A trapped atom with Weyl spin–orbit coupling

A spin-½ particle in three continuum dimensions has H = ½p² + ½r² + 2σ·p − 0.2σ·L, with Pauli matrices σ and ħ = m = 1. Enclose E, the lowest level of total angular momentum J = 3/2.

Bounds, including intermediate ones, are rounded outwards (lower ones down, upper ones up). Relative gaps and percentages come from the printed numbers.

The oscillator states (n, ℓ) in this sector have ℓ = 1 or 2, and energy 2n + ℓ + 3/2. On them σ·L = 1 and −3. The term in σ·p joins (n, 1) to (n, 2), with the squared element 4(n + 5/2), and (n, 2) to (n + 1, 1), with 4(n + 1). The sector is a chain with energies aᵢ and bonds bᵢ from i to i + 1:
i | n, ℓ | aᵢ | bᵢ²
0 | 0, 1 | 2.3 | 10
1 | 0, 2 | 4.1 | 4
2 | 1, 1 | 4.3 | 14
3 | 1, 2 | 6.1 | 8
4 | 2, 1 | 6.3 | 18
5 | 2, 2 | 8.1 | 12
6 | 3, 1 | 8.3 | 22
7 | 3, 2 | 10.1 | 16
8 | 4, 1 | 10.3 | 26
9 | 4, 2 | 12.1 | 20
10 | 5, 1 | 12.3 | 30
11 | 5, 2 | 14.1 | 24
12 | 6, 1 | 14.3 | 34
13 | 6, 2 | 16.1 | 28

Cutting the chain gives upper bounds. For lower bounds, Cauchy–Schwarz trades each bond b of the tail for shifts −w and −b²/w of its two sites. If the tail then stays above ε, there are at most as many levels below ε as negative pivots dᵢ = aᵢ − ε − bᵢ²/dᵢ₊₁.

Keep 6 sites, with w alternating between 2 and 2.5 from b₅ on. Site 6 becomes 8.3 − 2.5 − 12/2 ≥ −0.200, and site 7 becomes 10.1 − 2 − 22/2.5 ≥ −0.700. Every two sites these rise by 0 and 0.40. At ε = −0.806:
  d₅ = 8.906 − 2 ≈ 6.906
  d₄ = 7.106 − 18/6.906 ≈ 4.49957
  d₃ = 6.906 − 8/4.49957 ≈ 5.12805
  d₂ = 5.106 − 14/5.12805 ≈ 2.37592
  d₁ = 4.906 − 4/2.37592 ≈ 3.22244
  d₀ = 3.106 − 10/3.22244 ≈ 0.0028
With no negative pivots, E ≥ −0.806. The plain cut at ε = −0.782 has
  d₅ = 8.882
  d₄ = 7.082 − 18/8.882 ≈ 5.05543
  d₃ = 6.882 − 8/5.05543 ≈ 5.29954
  d₂ = 5.082 − 14/5.29954 ≈ 2.44026
  d₁ = 4.882 − 4/2.44026 ≈ 3.24283
  d₀ = 3.082 − 10/3.24283 ≈ −0.0017
With one negative pivot, E ≤ −0.782.

Keep 12 sites, with w alternating between 2 and 2.3 from b₁₁ on. Site 12 becomes 14.3 − 2.3 − 24/2 ≥ 0.0000000, and site 13 becomes 16.1 − 2 − 34/2.3 ≥ −0.6826087. Every two sites these rise by 0 and 0.26. At ε = −0.8018691:
  d₁₁ = 14.9018691 − 2 ≈ 12.901869
  d₁₀ = 13.1018691 − 30/12.901869 ≈ 10.7766246
  d₉ = 12.9018691 − 20/10.7766246 ≈ 11.04600043
  d₈ = 11.1018691 − 26/11.04600043 ≈ 8.74807596
  d₇ = 10.9018691 − 16/8.74807596 ≈ 9.072895
  d₆ = 9.1018691 − 22/9.072895 ≈ 6.677064
  d₅ = 8.9018691 − 12/6.677064 ≈ 7.104672
  d₄ = 7.1018691 − 18/7.104672 ≈ 4.568325
  d₃ = 6.9018691 − 8/4.568325 ≈ 5.1506802
  d₂ = 5.1018691 − 14/5.1506802 ≈ 2.3837815
  d₁ = 4.9018691 − 4/2.3837815 ≈ 3.22386296
  d₀ = 3.1018691 − 10/3.22386296 ≈ 0.00000028
With no negative pivots, E ≥ −0.8018691. The plain cut at ε = −0.8018664 has
  d₁₁ = 14.9018664
  d₁₀ = 13.1018664 − 30/14.9018664 ≈ 11.08869575
  d₉ = 12.9018664 − 20/11.08869575 ≈ 11.09822777
  d₈ = 11.1018664 − 26/11.09822777 ≈ 8.75915002
  d₇ = 10.9018664 − 16/8.75915002 ≈ 9.075205141
  d₆ = 9.1018664 − 22/9.075205141 ≈ 6.677678775
  d₅ = 8.9018664 − 12/6.677678775 ≈ 7.104834766
  d₄ = 7.1018664 − 18/7.104834766 ≈ 4.5683803172
  d₃ = 6.9018664 − 8/4.5683803172 ≈ 5.150698712
  d₂ = 5.1018664 − 14/5.150698712 ≈ 2.38378857
  d₁ = 4.9018664 − 4/2.38378857 ≈ 3.22386523
  d₀ = 3.1018664 − 10/3.22386523 ≈ −0.00000024
With one negative pivot, E ≤ −0.8018664.

In exact arithmetic, with gaps relative to the oscillator energy 1:
sites | first w | lower | upper | relative gap | seconds
1 | 3.3 | −1.1 | 2.4 | 3.5 | 0.03
2 | 2 | −0.97 | −0.08 | 0.89 | 0.04
3 | 2.9 | −0.86 | −0.42 | 0.44 | 0.04
4 | 2 | −0.84 | −0.66 | 0.18 | 0.04
5 | 2.7 | −0.810 | −0.738 | 0.072 | 0.03
6 | 2 | −0.806 | −0.782 | 0.024 | 0.04
8 | 2 | −0.8021 | −0.8003 | 0.0018 | 0.04
10 | 2 | −0.801877 | −0.801795 | 8.2e-5 | 0.04
12 | 2 | −0.8018691 | −0.8018664 | 2.7e-6 | 0.04
15 | 2.3 | −0.8018688177 | −0.8018688095 | 8.2e-9 | 0.04

The eigenstate's weights on sites 0 to 11 are about 0.3125, 0.3006, 0.2116, 0.1117, 0.0428, 0.0153, 0.0041, 0.0011, 2.3e-4, 4.9e-5, 8.4e-6 and 1.5e-6 (uncertified). Second-order perturbation theory from site 0 gives 2.3 − 10/1.8 ≈ −3.256, which is below the best lower bound by 245% of 1.

The lowest level at four values of J:
J | without σ·p | lower | upper
1/2 | 1.5 | −1.13965 | −1.13964
3/2 | 2.3 | −0.80187 | −0.80186
5/2 | 3.1 | −0.36876 | −0.36875
7/2 | 3.9 | 0.12512 | 0.12513
Of these, J = 1/2 is the lowest.